First hole band in a continuum model of WSe₂/WS₂ at 3°

Take a moiré period of 5.0 nm and a mass of 0.43 mₑ, rounded so that a wave p = (h, j), in reciprocal vectors 60° apart, costs 187|p|² = 187(h² + hj + j²) meV. Summing over g = (1, 0), (−1, 1), (0, −1), and with illustrative couplings, one valley's holes see −42 Σ cos(g·r + 30°). K is (1/3, 1/3). With bands E₁(k) ≤ E₂(k) ≤ …, bound the first one's width W and the gap Δ = min E₂ − max E₁.

Bounds not marked as approximate are rounded outwards (lower ones down, upper ones up), scaled squared distances up and margins down. Percentages and bounds on W and Δ come from the printed numbers.

The potential is at least −109.2, so H ≥ 187|p|² − 109.2. Using that on the waves beyond a cutoff, in the Schur complement, gives a lower matrix to set against Ritz's. At Γ and ±K, combine each wave with its turns by 120°, which takes (1, 0) to (−1, 1), and by 240°, weighted by 1, ωᵐ and ω²ᵐ, with ω = exp(2πi/3). H conserves this rotation index m, and the waves with |p|² ≤ 1/3 give these small matrices:

k | m | diagonal entry | lowest level ≤ | with more waves
Γ | 0 | 0 | 0 | [−14.1, −14.0]
Γ | 1 | – | – | [162.8, 162.9]
Γ | 2 | – | – | [162.8, 162.9]
K | 0 | 187/3 − 42 cos 30° ≈ 25.96 | 26.0 | [17.6, 17.7]
K | 1 | 187/3 − 42 cos 150° ≈ 98.71 | 98.8 | [88.2, 88.3]
K | 2 | 187/3 − 42 cos 270° = 187/3 | 62.4 | [59.9, 60.0]

Time reversal gives −K the levels of K, with m = 1 and 2 exchanged. In the whole zone |k| ≤ 1/√3, and one lower matrix serves for all levels below 152 if the omitted waves lie higher:

waves | omitted waves at least | upper − lower for E₁ and E₂ at the corners
13 | 187(√4 − 1/√3)² − 109.2 ≈ 269 | up to about 4.5
19 | 187(√7 − 1/√3)² − 109.2 ≈ 691 | up to about 0.033
37 | 187(√12 − 1/√3)² − 109.2 ≈ 1449 | up to about 2.7×10⁻⁵

The symmetry k → −k, the rotations and a mirror with complex conjugation leave 1/12 of the zone, a triangle with corners Γ = (0, 0), M = (1/2, 0) and K = (1/3, 1/3). Cut it into cells, and let μ ≤ E₁ be the lower matrix's least eigenvalue. For any point c, μ − 187|k − c|² is concave in k, so its least value at the corners bounds the whole cell. With rounded entries, four triangles give E₁ ≥ −14.4:

corners | μ there | c | 187 × squared distance to c | least difference
Γ, (1/4, 0), (1/12, 1/12) | −14.1, −4.5, −10.8 | (0.02, 0) | 0.1, 9.9, 3.1 | −14.4
(1/12, 1/12), (1/4, 0), (1/6, 1/6) | −10.8, −4.5, −1.5 | (1/12, 1/12) | 0, 3.9, 3.9 | −10.8
(1/6, 1/6), M, K | −1.5, 12.4, 17.6 | (0.18, 0.16) | 0.1, 14.4, 15.0 | −2.0
(1/4, 0), M, (1/6, 1/6) | −4.5, 12.4, −1.5 | (0.24, 0.02) | 0.1, 11.8, 3.1 | −4.6

From above, freeze each cell's lowest state at its centre. Its energy is convex in k, so the corners prove E₁ ≤ 25.7:

corners | frozen state's energy there
Γ, M, (1/6, 1/6) | −10.9, 25.7, −0.9
(1/6, 1/6), (1/3, 1/12), (1/4, 1/4) | −0.4, 7.2, 12.5
(1/4, 1/4), (1/3, 1/12), K | 11.9, 9.5, 24.6
(1/3, 1/12), M, K | 10.3, 14.9, 24.6

E₂ is bounded from below like E₁, after adding to the lower matrix a large multiple of the projector on the centre's lowest state, which has rank one. Conversely, E₁ ≤ −14.03467 at Γ, E₁ ≥ 17.65573 at K and E₂ ≤ 56.21856 at M, so Δ ≤ 38.56283 and W ≥ 31.69040. The slack is the distance to that, as a share of it. Now bisect the worst cell repeatedly, each half keeping its parent's bound if that is better. Here the corner values and distances aren't rounded.

triangles, at most | min E₁ ≥ | max E₁ ≤ | min E₂ ≥ | W ≤ | slack | time
4 | −14.2 | 25.7 | 49.5 | 39.9 | 26% | 89 ms
16 | −14.04 | 18.15 | 55.91 | 32.19 | 1.6% | 0.4 s
64 | −14.03469 | 17.65576 | 56.21854 | 31.69045 | 0.00016% | 1.2 s

So 31.69040 ≤ W ≤ 31.69045 and 38.56278 ≤ Δ ≤ 38.56283 meV. The band is isolated, with Δ/W ≥ 1.2, and has m = 0, 0 and 0 at Γ, K and −K.

As the amplitude varies from its 42 meV, these are the lowest state's m and the least margin by which it lies below the next:

amplitude | Γ | K | −K
2 | 0, by 185 | 0, by 1.7 | 0, by 1.7
6 | 0, by 181 | 0, by 5.3 | 0, by 5.3
20 | 0, by 171 | 0, by 18 | 0, by 18
60 | 0, by 166 | 0, by 63 | 0, by 63